Sums of squares for the Kitaev ladder in a field

Each cell n ∈ ℤ has two spins ½, with Pauli matrices (Xₙ, Yₙ, Zₙ) and (X′ₙ, Y′ₙ, Z′ₙ), and

H = Σₙ [−X′ₙXₙ₊₁ − YₙY′ₙ₊₁ − ZₙZ′ₙ − 0.5 (Zₙ + Z′ₙ)].

Bound the ground-state energy per cell, e, by writing H as a constant plus squares.

Bounds are rounded outwards (lower ones down, upper ones up), but values after ≈ are rounded to the nearest. Gaps come from the printed numbers.

Term by term, e ≥ −4. Anticommuting terms do better: (−X′₁X₂ − Y₂Y′₃ − Z₂Z′₂)² = 3, which leaves −0.5Z₁ and −0.5Z′₁, so e ≥ −0.5 − 0.5 − √3 ≥ −2.733.

A square A†A has a nonnegative mean, and a Pauli string's lies in [−1, 1]. Write ≃ for equality once summed over translates.
A = 4 − Z′₂ − 2Z₂Z′₂ − 2X′₂X₃ − 2Y₁Y′₂ has A†A = 29 + 4Z₂ − 8Z′₂ − 16Z₂Z′₂ − 16X′₂X₃ − 16Y₁Y′₂ ≃ 29 + 4Z₁ − 8Z′₁ − 16Z₁Z′₁ − 16X′₁X₂ − 16Y₁Y′₂.
The summand of H is then ≃ 0.0625 A†A − 1.8125 − 0.75 Z₁, so e ≥ −1.8125 − 0.75 = −2.5625.

A better choice:
B = 3X₁X′₁ + 3iY₁X′₁ − iX′₁Y′₂ has B†B = 19 − 18Z₁ − 6Y₁Y′₂.
C = 8 − 2Z′₂ − 4Z₂Z′₂ − 4X′₂X₃ − 3Y₁Y′₂ has C†C = 109 + 16Z₂ − 32Z′₂ − 64Z₂Z′₂ − 64X′₂X₃ − 48Y₁Y′₂ ≃ 109 + 16Z₁ − 32Z′₁ − 64Z₁Z′₁ − 64X′₁X₂ − 48Y₁Y′₂.
The summand of H is then ≃ (1/24) B†B + (1/64) C†C − 479/192, so e ≥ −479/192 ≈ −2.4948.

A better choice:
D = 11 − 4Z′₂ + iX′₁Y₂ − 5Z₂Z′₂ − 5X′₂X₃ − 5Y₁Y′₂ has D†D = 213 + 40Z₂ − 88Z′₂ − 110Z₂Z′₂ − 110X′₂X₃ − 110Y₁Y′₂ − 10X′₁X₂Z′₂ ≃ 213 + 40Z₁ − 88Z′₁ − 110Z₁Z′₁ − 110X′₁X₂ − 110Y₁Y′₂ − 10X′₁X₂Z′₂.
E = 10X₂Y′₂ − Y₂X′₂ + 8iY₂Y′₂ + 2iX′₁X′₂ − 6X′₁Y′₂ has E†E = 205 − 160Z₂ − 8Z′₂ − 120X′₁X₂ − 20Z₂Z′₂ + 40X′₁X₂Z′₂ ≃ 205 − 160Z₁ − 8Z′₁ − 20Z₁Z′₁ − 120X′₁X₂ + 40X′₁X₂Z′₂.
F = 9X₁X′₁ − 3iX₁Y′₁ + 11iY₁X′₁ + 2Y₁Y′₁ − 6iX′₁Y′₂ + Y′₁Y′₂ has F†F = 252 − 210Z₁ + 86Z′₁ − 102Z₁Z′₁ − 128Y₁Y′₂ − 2Y₁Z′₁Y′₂.
The summand of H is then ≃ 0.00714 D†D + 0.00179 E†E + 0.00167 F†F − 2.30861 − 0.1485 Z₁ − 0.00098 Z′₁ − 0.00846 Z₁Z′₁ + 0.0002 X′₁X₂ − 0.00084 Y₁Y′₂ − 0.0002 X′₁X₂Z′₂ + 0.00334 Y₁Z′₁Y′₂, so e ≥ −2.47113, after subtracting the sizes of the leftover strings.

Matrix-product states of bond dimension χ give e ≤ −2.166 (χ = 2), −2.3260 (χ = 4), −2.3273 (χ = 8) and −2.3274 (χ = 16 to 32). From its unrounded means, the best has ⟨D†D⟩ = 9.17, ⟨E†E⟩ = 13 and ⟨F†F⟩ = 18.8. With their weights these contribute 0.065 + 0.023 + 0.031 = 0.119 to its excess of about 0.144 over −2.47113, and the leftover strings the rest. The best product state found has −2.0000, which puts the correlation energy at about 0.3274. Gaps to −2.3274 below are fractions of that.

A semidefinite program finds the best squares built from all strings, of limited length, in a window of sites (ordered 1, 1′, 2, …), with leftover terms of H bounded by their size:

most factors | most sites spanned | window | strings | e ≥ | gap | time
1 | 1 | 4 | 13 | −3.237 | 278% | 0.01 s
1 | 1 | 12 | 37 | −3.00001 | 205% | 0.02 s
2 | 2 | 4 | 40 | −2.682 | 108% | 0.02 s
2 | 2 | 10 | 112 | −2.340 | 3.8% | 0.1 s
2 | 3 | 6 | 100 | −2.344 | 5.1% | 0.08 s
3 | 3 | 4 | 112 | −2.682 | 108% | 0.05 s
3 | 3 | 6 | 208 | −2.340 | 3.8% | 0.3 s
2 | 3 | 10 | 184 | −2.3348 | 2.3% | 0.3 s
3 | 3 | 8 | 304 | −2.339 | 3.5% | 2 s
3 | 4 | 6 | 397 | −2.339 | 3.5% | 1 s
4 | 4 | 6 | 640 | −2.339 | 3.5% | 4 s

So −2.3348 ≤ e ≤ −2.3274. The lower bound comes from the row (2, 3, 10), by a separate certificate that is not printed. The row (2, 3, 10) falls from −2.3348 to −2.376 when the squares may not use Yₙ anywhere, −2.376 without Y′ₙ, −2.345 without X′ₙ, −2.345 without Xₙ, −2.341 without XₙZ′ₙ, −2.341 without ZₙX′ₙ, −2.341 without Z′ₙXₙ₊₁ and −2.341 without X′ₙZₙ₊₁. Other strings, which it uses no more than these, were not tested.

uncertified mean | best row's optimum | trial state
X′ₙXₙ₊₁ | 0.332 | 0.318
YₙY′ₙ₊₁ | 0.334 | 0.318
ZₙZ′ₙ | 0.804 | 0.809
Zₙ | 0.865 | 0.883
Z′ₙ | 0.865 | 0.883
X′ₙXₙ₊₁Z′ₙ₊₁ | 0.244 | 0.258
YₙZ′ₙY′ₙ₊₁ | 0.252 | 0.258